The spinless Salpeter equation for a particle of mass 1 in the Gaussian well

In the continuum in three dimensions (ħ = c = 1), H = √(p² + 1) + V(r), with V = −0.3e^(−0.02r²). Bound the lowest level E for ℓ = 0, 1 and 2. Gaps are relative to the binding energy below 1.

Bounds are rounded outwards (lower ones down, upper ones up). Gaps and other percentages come from the printed numbers.

Two local substitutes for the root give lower bounds. One is Herbst's inequality, which in the sector ℓ is |p| ≥ C/r with C = 2Γ(ℓ/2 + 1)²/Γ(ℓ/2 + ½)². It's applied after √(p² + 1) ≥ s|p| + √(1 − s²) for any s in [0, 1]. The other uses that the square root is operator monotone: for any φ(r), 1 + p² ≥ M = 1 + φ′ + (2ℓ + 2)φ/r − φ², so H ≥ V + √M if M ≥ 0. From above, the root lies below each tangent (1 + p² + μ²)/(2μ), which gives a Schrödinger operator, and Ritz's method can take it exactly in momentum space. All bounds are proved in interval arithmetic. Brackets show the gap to the best bound on the other side.

For ℓ = 0, where the binding energy is about 0.158 (uncertified):
- With C = 2/π and s = 0.25, V + 0.25C/r ≥ −0.2012, with its minimum at r ≈ 2.5, and the mass adds about 0.9682, so E ≥ 0.767 (47%).
- φ = 10.3r/(100 + r²) gives M = 1 + 30.9/(100 + r²) − 126.69r²/(100 + r²)² and E ≥ 0.8384 (2.0%), tightest at r ≈ 3.8.
- φ = 6.6r/(100 + r²) + 0.36r/√(100 + r²) gives M = 1 + 1.08/√(100 + r²) + 19.8/(100 + r²) − 0.1296r²/(100 + r²) − 5.112r²/(100 + r²)^(3/2) − 56.76r²/(100 + r²)² and E ≥ 0.8404 (0.73%), tightest at r ≈ 3.8.
- The best φ solves a Klein–Gordon problem: a validated node count shows 1 + p² ≥ max(0.841463 − V, 0)², so E ≥ 0.841463 (0.057%).
- The nonrelativistic tangent μ = 1 adds 1 to the level of p²/2 + V, at most −0.1552459, so E ≤ 0.844755 (2.1%).
- The tangent μ = 1.063 adds about 1.0018669 to the level of p²/2.126 + V, at most −0.1590040, so E ≤ 0.842863 (0.89%).
- The radial function e^(−0.37r) has ⟨V⟩ ≈ −0.2126932 and ⟨p²⟩ = 0.1369, so Jensen's inequality would put its kinetic term below 1.0662552. Its momentum density, ∝ p²/(p² + 0.1369)⁴, gives about 1.0625100, so E ≤ 0.849817 (5.3%).
- Polynomials of 4, 6 and 8 terms times e^(−0.8r) give E ≤ 0.84158243, 0.84155308 and 0.84155267 (1.2 s).
So 0.841463 ≤ E ≤ 0.84155267, a gap of 0.057%. The last Ritz step gained 0.46% of that.

For ℓ = 1, where the binding energy is about 0.0794 (uncertified):
- With C = π/2 and s = 0.37, V + 0.37C/r ≥ −0.0726, with its minimum at r ≈ 4.1, and the mass adds about 0.92903, so E ≥ 0.8564 (81%).
- φ = 10.3r/(100 + r²) gives M = 1 + 51.5/(100 + r²) − 126.69r²/(100 + r²)² and E ≥ 0.9175 (4.0%), tightest at r ≈ 5.4.
- φ = 11.2r/(100 + r²) − 0.36r/(25 + r²) gives M = 1 − 1.8/(25 + r²) + 56/(100 + r²) + 0.5904r²/(25 + r²)² + 8.064r²/((100 + r²)(25 + r²)) − 147.84r²/(100 + r²)² and E ≥ 0.9194 (1.6%), tightest at r ≈ 5.8.
- The best φ gives E ≥ 0.920572 (0.11%).
- The nonrelativistic tangent μ = 1 adds 1 to the level of p²/2 + V, at most −0.0739512, so E ≤ 0.926049 (6.9%).
- The tangent μ = 1.089 adds about 1.0036368 to the level of p²/2.178 + V, at most −0.0812576, so E ≤ 0.922380 (2.3%).
- The radial function r e^(−0.43r) has ⟨V⟩ ≈ −0.1602018 and ⟨p²⟩ = 0.1849, so Jensen's inequality would put its kinetic term below 1.0885312. Its momentum density, ∝ p⁴/(p² + 0.1849)⁶, gives about 1.0852764, so E ≤ 0.925075 (5.7%).
- Polynomials of 4, 6 and 8 terms times r e^(−0.8r) give E ≤ 0.92069440, 0.92066225 and 0.92066213 (1.5 s).
So 0.920572 ≤ E ≤ 0.92066213, a gap of 0.11%. The last Ritz step gained 0.13% of that.

For ℓ = 2, where the binding energy is about 0.0145 (uncertified):
- With C = 8/π and s = 0.36, V + 0.36C/r ≥ 0, with its minimum at r → ∞, and the mass adds about 0.93295, so E ≥ 0.9329 (363%).
- φ = 0.128r e^(−0.1r) gives M = 1 + 0.896e^(−0.1r) − 0.0128r e^(−0.1r) − 0.016384r²e^(−0.2r) and E ≥ 0.9813 (30%), tightest at r ≈ 5.4.
- φ = 0.16r e^(−0.1r) − 0.133r/(2 + r) gives M = 1 + 1.12e^(−0.1r) − 0.016r e^(−0.1r) − 0.0256r²e^(−0.2r) − 0.931/(2 + r) + 0.04256r²e^(−0.1r)/(2 + r) + 0.133r/(2 + r)² − 0.017689r²/(2 + r)² and E ≥ 0.9832 (17%), tightest at r ≈ 5.7 and 16.
- The best φ gives E ≥ 0.985541 (0.45%).
- The nonrelativistic tangent μ = 1 adds 1 to the level of p²/2 + V, at most −0.0087784, so E ≤ 0.991222 (39%).
- The tangent μ = 1.093 adds about 1.0039565 to the level of p²/2.186 + V, at most −0.0165452, so E ≤ 0.987412 (13%).
- The radial function r² e^(−0.44r) has ⟨V⟩ ≈ −0.1033239 and ⟨p²⟩ = 0.1936, so Jensen's inequality would put its kinetic term below 1.0925201. Its momentum density, ∝ p⁶/(p² + 0.1936)⁸, gives about 1.0901378, so E ≤ 0.986814 (8.8%).
- Polynomials of 4, 6 and 8 terms times r² e^(−0.6r) give E ≤ 0.9857541, 0.9856127 and 0.9856067 (1.8 s).
So 0.985541 ≤ E ≤ 0.9856067, a gap of 0.45%. The last Ritz step gained 9.1% of that.

The step from ℓ = 0 to ℓ = 1 is therefore between 0.07901 and 0.07920.